The lowest energy per electron in the pair-hopping model on the tetragonal lattice

Spin-½ electrons move on an infinite three-dimensional lattice. The bond vectors, in the lattice basis, are of two types:
  α (in the layers): (1,0,0), (0,1,0), with t = 1, W = 1
  β (between layers): (0,0,1), with t = 0.5, W = 0.25
Each site has six bonds.

  H = Σ_bonds [−t T_ij − W P_ij] + Σ_sites U d_i,

with T_ij = Σ_σ (c†_iσ c_jσ + h.c.), n_i = n_i↑ + n_i↓, d_i = n_i↑ n_i↓ and P_ij = c†_i↑ c†_i↓ c_j↓ c_j↑ + h.c. Here U = −2. What is the least x = x_c for which H + xN ≥ 0 at every electron number N? Then −x_c is the infimum of the energy per electron.

Bounds are rounded outwards (lower ones down, upper ones up), and Lanczos's values of Δ up. Percentages come from the printed bounds.

A lower bound on x_c. A pair of energy Δ shows that x_c ≥ −Δ/2. The one-electron band is ε = −2 cos k₁ − 2 cos k₂ − cos k₃. Apply c†_i↑ c†_i↓, summed over the cells R with phase exp(ik·R) at k = (0, 0, 0), to the empty lattice. Lanczos's recursion from this state has the diagonal elements −6.5, 0, 0, 0, 0 and squared couplings 18, 25, 1843/75, ≈25.783. Numbers marked ≈ are rounded from exact fractions, which the later steps use. Two vectors give Δ = −3.25 − √(10.5625 + 18) ≤ −8.5943, and further ones −9.2494, −9.5319 and −9.6870.
A larger basis has every configuration, up to translation, that H reaches in a few steps from a pair within one site. With 129 of them, the lowest Δ is about −9.704 at k = (0, 0, 0), −9.171 at (0, 0, π/2), −8.530 at (0, 0, π), −5.831 at (0, π, 0), −4.240 at (0, π, π), −1.848 at (π, π, 0) and 0.000 at (π, π, π). At k = (0, 0, 0) the proved bounds are:
steps | configurations | x_c is at least
1 | 7 | 4.2971
2 | 25 | 4.6263
3 | 63 | 4.7743
4 | 129 | 4.8521
6 | 377 | 4.9253
8 | 833 | 4.9567
One electron at k = (0, 0, 0) has energy at most −5.0000, so x_c ≥ 5, which is better.

An upper bound. Spread the terms of one cell of H + xN over equivalent places in a cluster operator h, or in several (I, II, …). The whole is then a positive sum of symmetric copies of these, so if the empty state is lowest in each, it is an exact ground state. The table has the least x for which this was proved, with each type of term's total shared equally and with the shares optimized. In equal sharing, each of several clusters counts once for every symmetric copy that it has per cell. Sites are named by position, so 100 is the site at (1,0,0).
row | sites | bonds | equal weights | optimized | excess over 5 | seconds
(a) | 000 010; 000 001 | 1α; 1β | 8.325 | 6.883 | 38% | <0.1
(b) | 000 001 010 | 1α 1β | 8.442 | 6.457 | 29% | <0.1
(c) | 000 001 010 011 | 2α 2β | 6.356 | 6.356 | 27% | <0.1
(d) | 000 001 010 100 | 2α 1β | 7.748 | 6.186 | 24% | <0.1
(e) | 000 001 010 100 110 | 4α 1β | 6.607 | 6.047 | 21% | <0.1
(f) | 001 010 011 021 111 | 3α 1β | 7.870 | 6.014 | 20% | <0.1
(g) | 000 001 010 011 100 110 | 5α 2β | 6.387 | 5.943 | 19% | 0.3
(h) | 011 101 110 111 121 211 | 4α 1β | 8.211 | 5.893 | 18% | 0.1
(i) | 001 010 011 021 101 111 121 | 7α 1β | 6.635 | 5.847 | 17% | 0.7
(j) | 011 101 110 111 112 121 211 | 4α 2β | 9.124 | 5.808 | 16% | 0.6
(k) | 000 001 010 011 100 101 110 111 | 8α 4β | 5.836 | 5.836 | 17% | 1
(l) | 011 021 101 110 111 112 121 211 | 6α 2β | 7.908 | 5.749 | 15% | 2

Row (a), with sites numbered from 1 as listed, has bonds α 12 in I and β 12 in II. At x = 6.89, take
  h on I = −2 T_12 − 2 P_12 − 1.2(d_1 + d_2)/2 + 5.511(n_1 + n_2)/2.
  h on II = −0.5 T_12 − 0.25 P_12 − 0.8(d_1 + d_2)/2 + 1.379(n_1 + n_2)/2.
With 1, 2, … electrons the lowest levels are all positive: about 0.76, 0.005, 5.67, 9.82 on I; 0.19, 0.003, 1.17, 1.96 on II. So x_c ≤ 6.89. The table's 6.883 has a separate certificate, not shown, with less rounded coefficients.

Row (b) has bonds α 13, β 12. At x = 6.46, take
  h = −2 T_13 − 0.5 T_12 − 2 P_13 − 0.25 P_12 − 2.197 d_1 + 0.546 d_2 − 0.349 d_3 + 3.828 n_1 + 0.113 n_2 + 2.519 n_3.
The levels are all positive: about 0.001, 0.003, 0.38, 1.09, 6.97, 10.92. So x_c ≤ 6.46. The table's 6.457 has a separate certificate.

Row (g) has bonds α 13 15 24 36 56, β 12 34. At x = 5.95, take
  h = −0.786 T_13 − 0.996(T_15 + T_36)/2 + 0.057 T_24 − 0.275 T_56 − 0.5(T_12 + T_34)/2 − 1.061 P_13 − 0.733(P_15 + P_36)/2 + 0.065 P_24 − 0.271 P_56 − 0.25(P_12 + P_34)/2 − 1.563(d_1 + d_3)/2 + 0.167(d_2 + d_4)/2 − 0.604(d_5 + d_6)/2 + 3.999(n_1 + n_3)/2 + 0.166(n_2 + n_4)/2 + 1.785(n_5 + n_6)/2.
The levels are all positive: about 0.002, 0.003, 0.006, 0.07, 0.32, 0.55, 1.60, 2.09, 3.65, 4.42, 7.68, 9.90. So x_c ≤ 5.95. The table's 5.943 has a separate certificate.

Row (h) has bonds α 14 24 45 46, β 34. At x = 5.9, take
  h = −2(T_14 + T_24 + T_45 + T_46)/4 − 0.5 T_34 − 2(P_14 + P_24 + P_45 + P_46)/4 − 0.25 P_34 + 0.114(d_1 + d_2 + d_5 + d_6)/4 − 0.222 d_3 − 1.892 d_4 + 2.005(n_1 + n_2 + n_5 + n_6)/4 + 0.501 n_3 + 3.394 n_4.
The levels are all positive: about 0.12, 0.003, 0.48, 0.78, 1.31, 1.70, 2.28, 2.72, 3.34, 3.83, 7.58, 9.80. So x_c ≤ 5.9. The table's 5.893 has a separate certificate.

Row (l) is best, and equal weights reach only 5.836. Result: 5 ≤ x_c ≤ 5.749. So no larger complex can lie more than 0.749 per electron below the best of the trial states. The upper bound comes from row (l), by a separate certificate that is not shown.